A one-dimensional cluster A₂B₂ with contact forces

The real line holds two bosons A of mass 5 and two bosons B of mass 1. H = Σpᵢ²/2mᵢ + Σgᵢⱼδ(xᵢ − xⱼ) over six pairs (ħ = 1), where g(AA) = −2, g(AB) = −1 and g(BB) = −1. Is A₂B₂ stable, and where is the bottom E of its spectrum?

Decimal bounds, including those on the margin of stability, are rounded outwards (lower ones down, upper ones up). Percentages come from the printed bounds.

A pair of reduced mass μ has the cusp exp(−κ|x|), with κ = −μg: κ(AA) = 2 × 5/2 = 5, κ(AB) = 1 × 5/6 = 5/6 and κ(BB) = 1 × 1/2 = 1/2. So A₂ is bound at −½ × 5 × 2 = −5, AB is bound at −½ × 5/6 × 1 = −5/12 and B₂ is bound at −½ × 1/2 × 1 = −1/4.

Hall–Post: the internal kinetic energy is the sum of the pairs' relative ones with weights (mᵢ + mⱼ)/12, and each weight divides that pair's energy. That gives E ≥ −5/(5/6) − 4 × (5/12)/(1/2) − (1/4)/(1/6) = −65/6 ≥ −10.8334.

Barta: E is at least the least Hψ/ψ of any positive ψ. The product ψ of the six cusps cancels every δ, and decays in each gap at the rate a = Σκ of the pairs spanning it. With vᵢ = −∂ᵢ ln ψ/mᵢ, the four orderings up to reflection have
ordering | a | v | Hψ/ψ = −Σ½mv² | probability, rounded to sum to 1
AABB | 20/3, 10/3, 13/6 | −4/3, 2/3, 7/6, 13/6 | −40/9 − 10/9 − 49/72 − 169/72 = −103/12 | 0.4432
ABAB | 20/3, 43/6, 13/6 | −4/3, −1/2, 1, 13/6 | −40/9 − 1/8 − 5/2 − 169/72 = −113/12 | 0.2061
ABBA | 20/3, 43/6, 20/3 | −4/3, −1/2, 1/2, 4/3 | −40/9 − 1/8 − 1/8 − 40/9 = −329/36 | 0.0335
BAAB | 13/6, 43/6, 13/6 | −13/6, −1, 1, 13/6 | −169/72 − 5/2 − 5/2 − 169/72 = −349/36 | 0.3172
The least value, in BAAB, proves E ≥ −349/36 ≥ −9.6945. The probabilities go as 1/Πa, halved for ABBA and BAAB with no separate mirror image, and averaging with their unrounded values gives E ≤ −36833/4036 ≤ −9.1261.

The v need not be a gradient. Squaring ∂ᵢ + mᵢvᵢ proves E ≥ −max Σ½mv² whenever the separation speeds of two neighbours, before and after their exchange, add up to at least −2g: 4 for AA, 2 for AB and 2 for BB. The optimum rounds to this, with v reversed and negated in mirror images.
ordering | v | Σ½mv²
AABB | −1.36, 0.64, 1.3, 2.3 | 9.138
ABAB | −1.33, −0.37, 0.97, 2.14 | 9.13275
ABBA | −1.33, −0.5, 0.5, 1.33 | 9.0945
BAAB | −2.04, −1, 1, 2.04 | 9.1616
In AABB, for instance, AA has 2 × 2 = 4, AB has 0.66 + 1.34 = 2 with ABAB and BB has 2 × 1 = 2. Hence E ≥ −9.1616.

For an upper bound, let the rate in a gap depend freely on the two groups that it separates: a = 6.7 for A–AB₂, 2.1 for B–A₂B, 3.5 for A₂–B₂ and 7.1 for AB–AB.
ordering | probability | v | Σ½mv² | contacts Σga
AABB | 0.4243 | −1.34, 0.64, 1.4, 2.1 | 8.698 | −13.4 − 3.5 − 2.1 = −19
ABAB | 0.2092 | −1.34, −0.4, 1, 2.1 | 9.274 | −6.7 − 7.1 − 2.1 = −15.9
ABBA | 0.0328 | −1.34, −0.4, 0.4, 1.34 | 9.138 | −6.7 − 7.1 − 6.7 = −20.5
BAAB | 0.3337 | −2.1, −1, 1, 2.1 | 9.410 | −2.1 − 14.2 − 2.1 = −18.4
The unrounded entries give E ≤ −9.1299, and sums of 3, 8 and 24 such functions, with identical particles told apart and then symmetrized, give −9.1351, −9.1373 and −9.1377 (0.87 s).

Against E ≤ −9.1377, relative gaps are 19% for Hall–Post, 6.1% for Barta and 0.065% for the unrounded v, whose bound is −9.1436 (10 ms). Uncertified, the optimum's multipliers (and the trial state) give probability 0.411 (0.422) to AABB, 0.344 (0.335) to BAAB and 0.211 (0.209) to ABAB, the trial state's three likeliest orderings, while ⟨δ⟩ is 5.22 (5.22) for AA, 1.67 (1.67) for AB and 1.19 (1.17) for BB.

The same bound on the fragments gives thresholds of at least −6.5630 for B + A₂B, −21/4 for A₂ + B₂, at least −1.4497 for A + AB₂ and −5/6 for AB + AB. So A₂B₂ is stable, by at least 2.5747, or about 28% of |E|.